Lattice gas on the square lattice of alternating rows, with V₁, V₁′, V₁″, V₂, ε_A and ε_B

The infinite square lattice of alternating rows consists of the integer points (x, y), of type A for even y and B for odd y, with metric R² = x² + y². Each site has an occupation n = 0 or 1, and H = Σ V nᵢnⱼ, counting each pair once, with couplings labelled by symmetry class. A particle also costs ε_A on type A and ε_B on type B.

class | R² | example | pairs per site
1 | 1 | (0,0) to (0,1), A–B | 1
1′ | 1 | (0,0) to (1,0), A–A | 1/2
1″ | 1 | (0,1) to (1,1), B–B | 1/2
2 | 2 | (0,0) to (1,1), A–B | 2

Bound the least energy per site E₀ at each density θ from 0 to 1, for (V₁, V₁′, V₁″, V₂, ε_A, ε_B) = (4, 1, 1, 1, 0, 2), (8, 1, 8, 1, 8, 0) and (12, 8, 12, 7, 11, 0).

With spatial averages θ = ⟨n⟩ and P = ⟨nᵢnⱼ⟩, the energy per site is E = V₁P₁ + (1/2)V₁′P₁′ + (1/2)V₁″P₁″ + 2V₂P₂ + (1/2)ε_A θ_A + (1/2)ε_B θ_B. An inequality that holds in every state of a small cluster can be averaged over all the cluster's symmetry images. That makes it a linear constraint on these moments in any configuration, periodic or not. Below, a, b, c, … are the values on a cluster's sites, in order, and brackets give the classes of their pairs. Coexisting domains of two structures attain the chord between their points (θ, E). Kanamori's method proves a chord to be E₀ by writing E minus the chord as a sum of nonnegative terms. Overall θ = (θ_A + θ_B)/2.

For (4, 1, 1, 1, 0, 2), E = θ_B + 4P₁ + (1/2)P₁′ + (1/2)P₁″ + 2P₂. A search of periodic cells suggests these structures, with moments (θ_A, θ_B, P₁, P₁′, P₁″, P₂):
I: the empty lattice; (0, 0, 0, 0, 0, 0); θ = 0, E = 0
II: particles only where 2x + y ≡ 0 mod 4 (4-site cell); (1/2, 0, 0, 0, 0, 0); θ = 1/4, E = 0
III: particles on type A and vacancies on type B; (1, 0, 0, 1, 0, 0); θ = 1/2, E = 1/2
IV: vacancies only where 2x + y ≡ 1 mod 4 (4-site cell); (1, 1/2, 1/2, 1, 0, 1/2); θ = 3/4, E = 4
V: the full lattice; (1, 1, 1, 1, 1, 1); θ = 1, E = 8

Chord I–II is exact, as E = θ_B + 4P₁ + (1/2)P₁′ + (1/2)P₁″ + 2P₂ ≥ 0.
On the pair a (0,0), b (1,0) [types AA; in class 1′], L₁ = ⟨(1−a)(1−b)⟩ = 1 − 2θ_A + P₁′ ≥ 0.
Chord II–III is exact, as E − (2θ − 1/2) = (1/2)L₁ + 4P₁ + (1/2)P₁″ + 2P₂ ≥ 0.
On (0,0), (1,1) [types AB; in class 2], L₂ = ⟨(1−a)(1−b)⟩ = 1 − θ_A − θ_B + P₂ ≥ 0.
On (0,0), (0,1) [types AB; in class 1], L₃ = ⟨(1−a)(1−b)⟩ = 1 − θ_A − θ_B + P₁ ≥ 0.
Chord III–IV is exact, as E − (14θ − 13/2) = (1/2)L₁ + 2L₂ + 4L₃ + (1/2)P₁″ ≥ 0.
On (0,1), (1,1) [types BB; in class 1″], L₄ = ⟨(1−a)(1−b)⟩ = 1 − 2θ_B + P₁″ ≥ 0.
Chord IV–V is exact, as E − (16θ − 8) = (1/2)L₁ + 2L₂ + 4L₃ + (1/2)L₄ + (1 − θ_A) ≥ 0.

So at chemical potential μ the ground state has θ = 1/4 for 0 < μ < 2, θ = 1/2 for 2 < μ < 14 and θ = 3/4 for 14 < μ < 16. A linear program at fixed θ also bounds E₀, starting from the range that the one-site moments leave each term alone (Fréchet's inequalities). At the θ of II, III and IV these already give E₀ ≥ 0, 1/2 and 4, which they attain. The L add nothing there.

For (8, 1, 8, 1, 8, 0), E = 4θ_A + 8P₁ + (1/2)P₁′ + 4P₁″ + 2P₂. The candidates are:
I: θ = 0, E = 0
VI: particles only where 2x + y ≡ 1 mod 4 (4-site cell); (0, 1/2, 0, 0, 0, 0); θ = 1/4, E = 0
VII: particles only where x + y ≡ 0 mod 2 (4-site cell); (1/2, 1/2, 0, 0, 0, 1/2); θ = 1/2, E = 3
IV: θ = 3/4, E = 19/2
V: θ = 1, E = 37/2

Chord I–VI is exact, as E = 4θ_A + 8P₁ + (1/2)P₁′ + 4P₁″ + 2P₂ ≥ 0.
On the right triangle a (0,0), b (0,1), c (1,1) [types ABB; ab in class 1; bc in 1″; ac in 2], the integer N = a+b+c has ⟨N⟩ = θ_A + 2θ_B and ⟨N²⟩ = θ_A + 2θ_B + 2P₁ + 2P₁″ + 2P₂, so (N−1)(N−2) ≥ 0 gives L₅ = 1 − θ_A − 2θ_B + P₁ + P₁″ + P₂ ≥ 0.
Chord VI–VII is exact, as E − (12θ − 3) = L₄ + 2L₅ + 6P₁ + (1/2)P₁′ + P₁″ ≥ 0.
Chord VII–IV is exact, as E − (26θ − 10) = (1/2)L₁ + 6L₃ + (3/2)L₄ + 2L₅ + (1/2)P₁″ ≥ 0.
Chord IV–V is exact, as E − (36θ − 35/2) = (1/2)L₁ + 2L₂ + 8L₃ + 4L₄ + 3(1 − θ_A) ≥ 0.
So θ = 1/4 for 0 < μ < 12, θ = 1/2 for 12 < μ < 26 and θ = 3/4 for 26 < μ < 36. At θ = 1/2 the linear program's bound, with Fréchet's inequalities always kept, drops from 3 to 2 without L₅. No other single L matters there.

For (12, 8, 12, 7, 11, 0), E = (11/2)θ_A + 12P₁ + 4P₁′ + 6P₁″ + 14P₂. The candidates are:
I: θ = 0, E = 0
VI: θ = 1/4, E = 0
VIII: vacancies on type A and particles on type B; (0, 1, 0, 0, 1, 0); θ = 1/2, E = 6
IX: vacancies only where 2x + y ≡ 0 mod 4 (4-site cell); (1/2, 1, 1/2, 0, 1, 1/2); θ = 3/4, E = 87/4
V: θ = 1, E = 83/2

Chord I–VI is exact, as E = (11/2)θ_A + 12P₁ + 4P₁′ + 6P₁″ + 14P₂ ≥ 0.
On the square a (0,0), b (1,0), c (0,1), d (1,1) [types AABB; ac, bd in 1; ab in 1′; cd in 1″; ad, bc in 2], N = a+b+c+d has ⟨N⟩ = 2θ_A + 2θ_B and ⟨N²⟩ = 2θ_A + 2θ_B + 4P₁ + 2P₁′ + 2P₁″ + 4P₂, so (N−1)(N−2) ≥ 0 gives L₆ = 1 − 2θ_A − 2θ_B + 2P₁ + P₁′ + P₁″ + 2P₂ ≥ 0.
Chord VI–VIII is exact, as E − (24θ − 6) = (11/4)L₄ + (13/4)L₆ + (11/2)P₁ + (3/4)P₁′ + (15/2)P₂ ≥ 0.
On the sites of L₆, N = a+b+c+d has ⟨N⟩ = 2θ_A + 2θ_B and ⟨N²⟩ = 2θ_A + 2θ_B + 4P₁ + 2P₁′ + 2P₁″ + 4P₂, so (N−2)(N−3) ≥ 0 gives L₇ = 3 − 4θ_A − 4θ_B + 2P₁ + P₁′ + P₁″ + 2P₂ ≥ 0.
Chord VIII–IX is exact, as E − (63θ − 51/2) = 6L₂ + 4L₃ + 2L₄ + 4L₇ + (3/2)(1 − θ_B) ≥ 0.
Chord IX–V is exact, as E − (79θ − 75/2) = 4L₁ + 14L₂ + 12L₃ + 6L₄ + (3/2)(1 − θ_B) ≥ 0.
So θ = 1/4 for 0 < μ < 24, θ = 1/2 for 24 < μ < 63 and θ = 3/4 for 63 < μ < 79.

The searches whose results were kept took 0.3 s.